Weighted clusters for the spin-1/2 Heisenberg model on the bilayer trellis lattice, J = (1, 1, 1, 1)

Spins 1/2 sit on the infinite bilayer trellis lattice. Its 2D cell has four sites (A1 to A4), and A1(1,0) is A1 shifted by (1,0) cells. Each cell's twelve bonds form four symmetry classes:
class 1, J₁ = 1: A1–A1(1,0), A2–A2(1,0), A3–A3(1,0), A4–A4(1,0) (in a layer, making chains)
class 2, J₂ = 1: A1–A2, A1–A2(1,0), A3–A4, A3–A4(−1,0) (in a layer, making chains)
class 3, J₃ = 1: A1–A2(0,1), A3–A4(0,−1) (in a layer, making dimers)
class 4, J₄ = 1: A1–A4, A2–A3 (rungs, making dimers)
H = Σ J Sᵢ·Sⱼ counts each bond once, with ħ = 1. Bound the ground-state energy per site, e.

Bounds are rounded outwards (lower ones down, upper ones up). Unless stated otherwise, gaps and percentages come from the printed numbers.

Let c₁, c₂, c₃, c₄ be the means of ⟨S·S⟩ over each class. Then e = c₁ + c₂ + 0.5 c₃ + 0.5 c₄. Adding angular momenta shows 2c₁ + 2c₂ + c₃ + c₄ ≥ −2 on a six-arm star (A1, A2, A4, A1(1,0), A1(−1,0), A2(1,0), A2(0,1)). Multiplying by 0.5 gives e ≥ −1.0000.

Any state bounds e from above. These repeat a unit along the given cell vectors, perhaps with commuting or disjoint gates on top, so that interval arithmetic can evaluate them on the infinite lattice.
optimized unit | repeated by | e ≤
20 unentangled spins | (3,−1) (2,1) | −0.5295
20 spins with 60 commuting gates exp(−iθSᶻSᶻ), one a bond, in local axes | (3,−1) (2,1) | −0.6654
one 16-site cluster | (3,1) (1,−1) | −0.6319
one 16-site cluster joined by four 4-site gates | (3,1) (1,−1) | −0.6836

For Anderson's cluster bound, spread one cell's total couplings, 4 for c₁, 4 for c₂, 2 for c₃ and 2 for c₄, over the matching terms in a cluster, to make an operator W. Averaged over its symmetry copies, ⟨W⟩ = 4e in the ground state, so e ≥ λ/4 for its lowest eigenvalue λ. The weights can be tuned, and other terms added with weights that cancel over equivalent places, since neither changes that average. These are six of 50 clusters tried with tuned weights, each the best trade-off of bound and simplicity in its size range, except IV, picked as a weaker contrast:
I, A1 with its six neighbours: A1, A2(0,1), A4, A2, A2(1,0), A1(1,0), A1(−1,0)
II, A1 with its six neighbours and one further site: A1, A2(0,1), A4, A3(0,1), A2, A2(1,0), A1(1,0), A1(−1,0)
III, A1 with its six neighbours and three further sites: A1, A2(0,1), A4, A3(0,1), A2, A2(1,0), A1(1,0), A1(−1,0), A2(−1,0), A2(2,0)
IV, a square with eight of its 16 neighbours: A1, A4, A3(0,1), A2(0,1), A2, A3, A1(0,1), A2(1,0), A3(1,0), A4(0,1), A1(−1,1), A4(−1,1)
V, a class-1 bond with its nine neighbours and two further sites: A1, A1(1,0), A2(1,0), A2, A2(2,0), A1(−1,0), A1(2,0), A2(0,1), A2(1,1), A4, A4(1,0), A3, A3(2,0)
VI, a square with six of its 14 neighbours and six further sites: A1, A4, A4(1,0), A1(1,0), A2(1,0), A3(1,0), A1(1,−1), A4(1,−1), A2, A3, A2(2,0), A3(2,0), A1(0,−1), A4(0,−1), A1(2,−1), A4(2,−1)

The table has certified lower bounds on e, with the number of free weights in brackets. The gap is from a row's best bound to the best trial state's energy, relative to that energy's magnitude, 0.6836.
cluster | sites | bonds by class | equal weights | tuned weights | added pair terms | added four-site terms | gap | seconds
I | 7 | 3+4+1+1 | −0.9310 | −0.7984 (2) | none free | none free | 17% | <0.1
II | 8 | 3+4+2+2 | −0.9601 | −0.7982 (4) | −0.7980 (5) | none free | 17% | 0.2
III | 10 | 5+6+2+2 | −0.9435 | −0.7982 (6) | −0.7944 (9) | −0.7886 (27) | 15% | 0.8
IV | 12 | 4+8+2+6 | −1.1633 | −1.1633 (1) | none free | none free | 70% | 0.3
V | 13 | 7+8+2+4 | −0.9374 | −0.7885 (8) | −0.7786 (21) | not run | 14% | 2
VI | 16 | 10+8+6+8 | −0.8609 | −0.7797 (8) | −0.7661 (18) | not run | 12% | 24
On VI, tuned weights close 46% of the gap from −0.8609 and added pair terms 7.7%. The 10 sites of III beat the 12 of IV by 0.3747.

Number the sites of VI from 1 to 16. Each row's terms share its weight evenly.
for | terms | equal weight | mean in a ground state of that W | tuned weight
c₁ | 1–4, 2–3 | 0.8 | −0.463 | 0.04
c₁ | 5–9, 5–11, 6–10, 6–12 | 1.6 | −0.283 | 3.69
c₁ | 7–13, 7–15, 8–14, 8–16 | 1.6 | −0.380 | 0.27
c₂ | 1–5, 2–6, 3–6, 4–5 | 2 | −0.060 | 2.47
c₂ | 1–9, 2–10, 3–12, 4–11 | 2 | −0.245 | 1.53
c₃ | 5–7, 6–8 | 2/3 | −0.338 | 1.56
c₃ | 9–13, 10–14, 11–15, 12–16 | 4/3 | −0.387 | 0.44
c₄ | 1–2, 3–4 | 0.5 | −0.340 | −0.06
c₄ | 5–6 | 0.25 | −0.314 | 1.54
c₄ | 7–8 | 0.25 | −0.270 | 0.14
c₄ | 9–10, 11–12 | 0.5 | −0.330 | 0.38
c₄ | 13–14, 15–16 | 0.5 | −0.358 | 0
Equal weights let c₂ be −0.245 on 1–9 but −0.060 on the equivalent 1–5. Tuning gives these two terms the weights 0.38 and 0.62, and both means become −0.116 in a mixture of the tuned W's lowest states. For total Sᶻ = 0, 1, 2, 3, 4, W's lowest levels are −3.1190, −3.1142, −3.0968, −3.0428, −2.9253, and no other sector goes below the least of them. With these rounded weights, interval Cholesky factorization proves W ≥ −3.1191, so e ≥ −0.7798. The table's −0.7797 comes from a separate certificate, with the weights tuned to seven decimals.

That optimum still tells apart operators that the lattice makes equivalent. Added terms equalize the sets (a), (b) and (c) in turn, each the best of up to four tried, using three of the ten further free weights.
set | added terms | mean just before its turn | weight
(a) | S·S on 1–7, 2–8, 3–8, 4–7 | 0.092 | 0.32
(a) | S·S on 1–13, 2–14, 3–16, 4–15 | 0.004 | −0.32
(b) | S·S on 5–14, 5–16, 6–13, 6–15 | −0.158 | 0.6
(b) | S·S on 7–10, 7–12, 8–9, 8–11 | −0.214 | −0.6
(c) | S·S on 1–6, 2–5, 3–5, 4–6 | 0.086 | 0.54
(c) | S·S on 1–10, 2–9, 3–11, 4–12 | 0.028 | −0.54
The twelve earlier weights are now 0.12, 3.73, 0.15, 3.16, 0.84, 1.86, 0.14, −0.02, 1.82, 0.07, 0.13, 0. With this rounding, W ≥ −3.0735, so e ≥ −0.7684, a gain of 0.0114. With unrounded weights, the three steps bring 25.8%, 35.5% and 38.7% of the gain. The table's −0.7661 comes from a separate certificate, with all 18 free weights tuned to seven decimals.

The best lower bound is the table's entry for VI with added pair terms, whose certificate isn't printed. So −0.7661 ≤ e ≤ −0.6836, which is 0.1541 to 0.2366 below the unentangled state's −0.5295. Diagonalizing 20 sites with periods (3,−1) (2,1) gives an uncertified −0.7513.
uncertified mean | optimum of cluster VI | best trial state | difference × coefficient in e
c₁ | −0.3003 | −0.3024 | −0.0021
c₂ | −0.1068 | −0.0488 | 0.0580
c₃ | −0.3581 | −0.3198 | 0.0192
c₄ | −0.3597 | −0.3451 | 0.0073
The last column adds up to 0.0824, which differs from cluster VI's gap of 0.0825 owing to rounding.

Retuning cluster V, without added terms, at other values of J₄ gives these bounds, beside its uncertified means:
J₄ | e ≥ | c₁ | c₂ | c₃ | c₄
0.25 | −0.6790 | −0.34 | −0.10 | −0.43 | −0.20
0.5 | −0.7079 | −0.34 | −0.10 | −0.42 | −0.26
0.75 | −0.7447 | −0.32 | −0.10 | −0.40 | −0.32
1.25 | −0.8385 | −0.29 | −0.10 | −0.37 | −0.42
1.5 | −0.8942 | −0.27 | −0.10 | −0.35 | −0.47
2 | −1.0198 | −0.24 | −0.09 | −0.30 | −0.54
Used as a trial state at another J₄, the original ground state has energy e + (0.5 c₄)(J₄ − 1), which can't be below that row's bound. Since e ≤ −0.6836, J₄ = 2 gives c₄ ≥ (−1.0198 + 0.6836)/0.5 ≥ −0.673 and J₄ = 0.25 gives c₄ ≤ (−0.6790 + 0.6836)/(−0.375) ≤ −0.012.